A Schur complement for the Ising model in a tilted field on an open chain of four sites

The bonds ⟨ij⟩ are 1–2, 2–3, 3–4. With Pauli matrices, H = Σ J ZᵢZⱼ − Σ h Xᵢ − Σ b Zᵢ. Enclose the lowest eigenvalue E₀ for
  (a) J = 2; h = 1; b = 1
  (b) J = −1; h = 1 on sites 1, 4 and 2 elsewhere; b = 3 on sites 1, 4 and 2 elsewhere

Bounds, including intermediate ones, are rounded outwards (lower ones down, upper ones up). Percentages come from the rounded numbers as printed.

(a) No off-diagonal element is positive, so by Perron–Frobenius some ground state is nonnegative and has every symmetry. Up to the site permutation (1 4)(2 3), the amplitudes (with their weights) are ψ₁ on ↑↑↑↑ (1), ψ₂ on ↓↑↑↑ (2), ψ₃ on ↑↓↑↑ (2), ψ₄ on ↓↓↑↑ (2), ψ₅ on ↓↑↓↑ (2), ψ₆ on ↓↑↑↓ (1), ψ₇ on ↑↓↓↑ (1), ψ₈ on ↓↓↓↑ (2), ψ₉ on ↓↓↑↓ (2), ψ₁₀ on ↓↓↓↓ (1). The weight w counts the configurations that share an amplitude. H is symmetric for the squared norm Σ wψ², and ⟨H⟩ = Σ wψ(Hψ)/Σ wψ². On the amplitudes, H acts as
  (Hψ)₁ = 2ψ₁ − 2ψ₂ − 2ψ₃
  (Hψ)₂ = −ψ₁ − ψ₄ − ψ₅ − ψ₆
  (Hψ)₃ = −ψ₁ − 4ψ₃ − ψ₄ − ψ₅ − ψ₇
  (Hψ)₄ = −ψ₂ − ψ₃ + 2ψ₄ − ψ₈ − ψ₉
  (Hψ)₅ = −ψ₂ − ψ₃ − 6ψ₅ − ψ₈ − ψ₉
  (Hψ)₆ = −2ψ₂ − 2ψ₆ − 2ψ₉
  (Hψ)₇ = −2ψ₃ − 2ψ₇ − 2ψ₈
  (Hψ)₈ = −ψ₄ − ψ₅ − ψ₇ + 4ψ₈ − ψ₁₀
  (Hψ)₉ = −ψ₄ − ψ₅ − ψ₆ − ψ₁₀
  (Hψ)₁₀ = −2ψ₈ − 2ψ₉ + 10ψ₁₀

Single out ψ₅, which has the lowest diagonal entry. Call its index a, and write Hₐₖ for the coefficient of ψₖ in (Hψ)ₐ. The block Q of the other amplitudes has no positive off-diagonal element. So for any positive vector u, it exceeds the diagonal matrix of the ratios dₖ = (Qu)ₖ/uₖ by a sum of squares. Eliminating those amplitudes then proves H ≥ E, if E is below every dₖ and Σₖ HₐₖHₖₐ/(dₖ − E) ≤ Hₐₐ − E. With u = (1, …, 1) the ratios are −2, −3, −7, −2, −6, −6, 1, −3, 6, and E = −7.82 passes:
  1/(−3 + 7.82) + 1/(−7 + 7.82) + 1/(1 + 7.82) + 1/(−3 + 7.82) ≤ 1.7479 ≤ −6 + 7.82 = 1.82.

With u = (3, 3, 7, 2, 3, 4, 2, 3, 1) the ratios are −14/3, −8/3, −37/7, −11/2, −6, −13/2, 1/2, −2, 0, and E = −7.11 passes:
  1/(−8/3 + 7.11) + 1/(−37/7 + 7.11) + 1/(1/2 + 7.11) + 1/(−2 + 7.11) ≤ 1.1004 ≤ −6 + 7.11 = 1.11.

For an upper bound, ψ = (4, 5, 12, 3, 24, 4, 6, 3, 5, 1) has Hψ = (−26, −35, −85, −19, −169, −28, −42, −22, −32, −6) and ⟨H⟩ = (−104 − 350 − 2040 − 114 − 8112 − 112 − 252 − 132 − 320 − 6)/(16 + 50 + 288 + 18 + 1152 + 16 + 36 + 18 + 50 + 1) ≤ −7.0164. Second-order perturbation theory, Hₐₐ − Σₖ HₐₖHₖₐ/(Hₖₖ − Hₐₐ), gives −6 − 1/6 − 1/2 − 1/10 − 1/6 ≈ −6.933, provably too high.

Hence −7.11 ≤ E₀ ≤ −7.0164, a gap of 9.2% of the trial energy's depth below the best unsymmetrized configuration (at −6). Numerically (uncertified) E₀ ≈ −7.0197, so the lower bound has 96% of the slack.

(b) Now
  (Hψ)₁ = −13ψ₁ − 2ψ₂ − 4ψ₃
  (Hψ)₂ = −ψ₁ − 5ψ₂ − 2ψ₄ − 2ψ₅ − ψ₆
  (Hψ)₃ = −2ψ₁ − 5ψ₃ − ψ₄ − ψ₅ − 2ψ₇
  (Hψ)₄ = −2ψ₂ − ψ₃ − ψ₄ − 2ψ₈ − ψ₉
  (Hψ)₅ = −2ψ₂ − ψ₃ + 3ψ₅ − 2ψ₈ − ψ₉
  (Hψ)₆ = −2ψ₂ + 3ψ₆ − 4ψ₉
  (Hψ)₇ = −4ψ₃ − ψ₇ − 2ψ₈
  (Hψ)₈ = −2ψ₄ − 2ψ₅ − ψ₇ + 3ψ₈ − ψ₁₀
  (Hψ)₉ = −ψ₄ − ψ₅ − 2ψ₆ + 7ψ₉ − 2ψ₁₀
  (Hψ)₁₀ = −2ψ₈ − 4ψ₉ + 7ψ₁₀

Single out ψ₁. With u = (1, …, 1) the ratios are −10, −9, −7, −3, −3, −7, −3, 1, 1, and E = −14.82 passes:
  2/(−10 + 14.82) + 8/(−9 + 14.82) ≤ 1.7896 ≤ −13 + 14.82 = 1.82.

With u = (2, 3, 1, 1, 1, 2, 1, 1, 1) the ratios are −15/2, −7, −11, −7, −5, −8, −4, 1, 1, and E = −14.38 passes:
  2/(−15/2 + 14.38) + 8/(−7 + 14.38) ≤ 1.3748 ≤ −13 + 14.38 = 1.38.

For an upper bound, ψ = (29, 4, 7, 1, 1, 0, 2, 0, 0, 0) has Hψ = (−413, −53, −99, −16, −12, −8, −30, −6, −2, 0) and ⟨H⟩ = (−11977 − 424 − 1386 − 32 − 24 − 60)/(841 + 32 + 98 + 2 + 2 + 4) ≤ −14.2012. Second-order perturbation theory gives −13 − 1/4 − 1 = −14.25, within the bounds.

Hence −14.38 ≤ E₀ ≤ −14.2012, a gap of 15% of the trial energy's depth below the best unsymmetrized configuration (at −13). Numerically E₀ ≈ −14.2142, so the lower bound has 93% of the slack.